Relaxation rate of a birth–death process with stimulated and spontaneous emission

A count n = 0, 1, 2, … rises by one at rate b(n) = n²/(n² + 16) + (n + 1) (cooperative self-activation + stimulated and spontaneous emission) and falls by one at rate d(n) = 0.05n(n − 1)(n − 2) + min(n, 2) (three-body loss + service). Bound the generator's gap Δ, with no cut-off on n.

Bounds are rounded outwards (lower ones down, upper ones up), and the constant B in Hardy's inequality is rounded up. Percentages come from the printed bounds.

For any observable f, the differences f(n+1) − f(n) decay under a tridiagonal matrix whose row n is −d(n), a(n) = b(n) + d(n+1), −b(n+1). Constants drop out, so its lowest level is Δ. A positive trial vector with successive ratios v(n) gives Chen's Barta-type bound Δ ≥ inf κ(n), κ = a(n) − d(n)/v(n−1) − b(n+1)v(n).
With v = 1, κ = (3n⁶ + 3n⁵ + 73n⁴ − 43n³ + 60n² − 2096n − 5760)/[20(n² + 2n + 17)(n² + 16)] for n ≥ 2, and runs −1/17, −12/85, −0.86, −0.24, 0.690, 1.92, …. Its least value is at n = 2, and gives no bound.

From π(n+1)/π(n) = b(n)/d(n+1), the equilibrium π runs 0.082, 0.082, 0.084, 0.118, 0.160, 0.176, 0.146, 0.090, 0.042, 0.015, 0.0043, …, with median 4. Hardy's inequality gives Δ ≥ 1/(4B), where B is the largest product of a tail's probability and the resistance Σ1/(πb) between it and the median. From the unrounded π, the largest on each side are 0.0821 × 23.7 for n ≤ 0 and 0.297 × 1.99 for n ≥ 6. So Δ ≥ 1/(4 × 1.95) ≥ 0.128.

To force κ ≥ x, take p(n) = b(n+1)v(n) from the pivots p(n) = a(n) − x − b(n)d(n)/p(n−1):
n | b | d | a | p at x = 0.45, rounded down | at 0.46, up
0 | 1 | 0 | 2 | 1.55 | 1.54
1 | 35/17 | 1 | 69/17 | 2.28 | 2.27
2 | 3.2 | 2 | 5.5 | 2.24 | 2.23
3 | 4.36 | 2.3 | 7.56 | 2.63 | 2.61
4 | 5.5 | 3.2 | 10.5 | 3.35 | 3.3
5 | 271/41 | 5 | 599/41 | 4.29 | 4.14
6 | 100/13 | 8 | 525/26 | 5.39 | 4.87
7 | 569/65 | 12.5 | 1791/65 | 6.8 | 4.63
8 | 9.8 | 18.8 | 37 | 9.45 | −3.25
9 | 1051/97 | 27.2 | 4737/97 | 17.1 | –
10 | 344/29 | 38 | 3675/58 | – | –
As p(9) ≥ b(10), continue with v = 1. Then κ(10 + j) − 0.45 ≥ (3j⁶ + 183j⁵ + 4714j⁴ + 65499j³ + 516333j² + 2180576j + 3823252)/[20(j² + 20j + 116)(j² + 22j + 137)] ≥ 0, so Δ ≥ 0.45. The pivot −3.25 shows that a finite block has a level at or below 0.46, so Δ ≤ 0.46.

The same two tests, with x optimized:
pivots kept | tail v | Δ ≥ | Δ ≤ | width over the best upper bound | seconds
2 | 1 | none | 1.27 | – | 0.2
4 | 1 | none | 0.651 | – | 0.2
6 | 1 | 0.324 | 0.492 | 37% | 0.2
7 | 1 | 0.424 | 0.468 | 9.7% | 0.2
9 | 1 | 0.4513 | 0.4538 | 0.55% | 0.2
11 | 1 | 0.452362 | 0.452450 | 0.019% | 0.2
13 | 1 | 0.452390 | 0.452392 | <0.001% | 0.2

So 0.452390 ≤ Δ ≤ 0.452392, a width of under 0.001% of the upper bound. Hardy reaches 28% of that bound. The test function n has ⟨b⟩/Var n ≈ 5.62/5.31, about 2.34 times that bound (uncertified).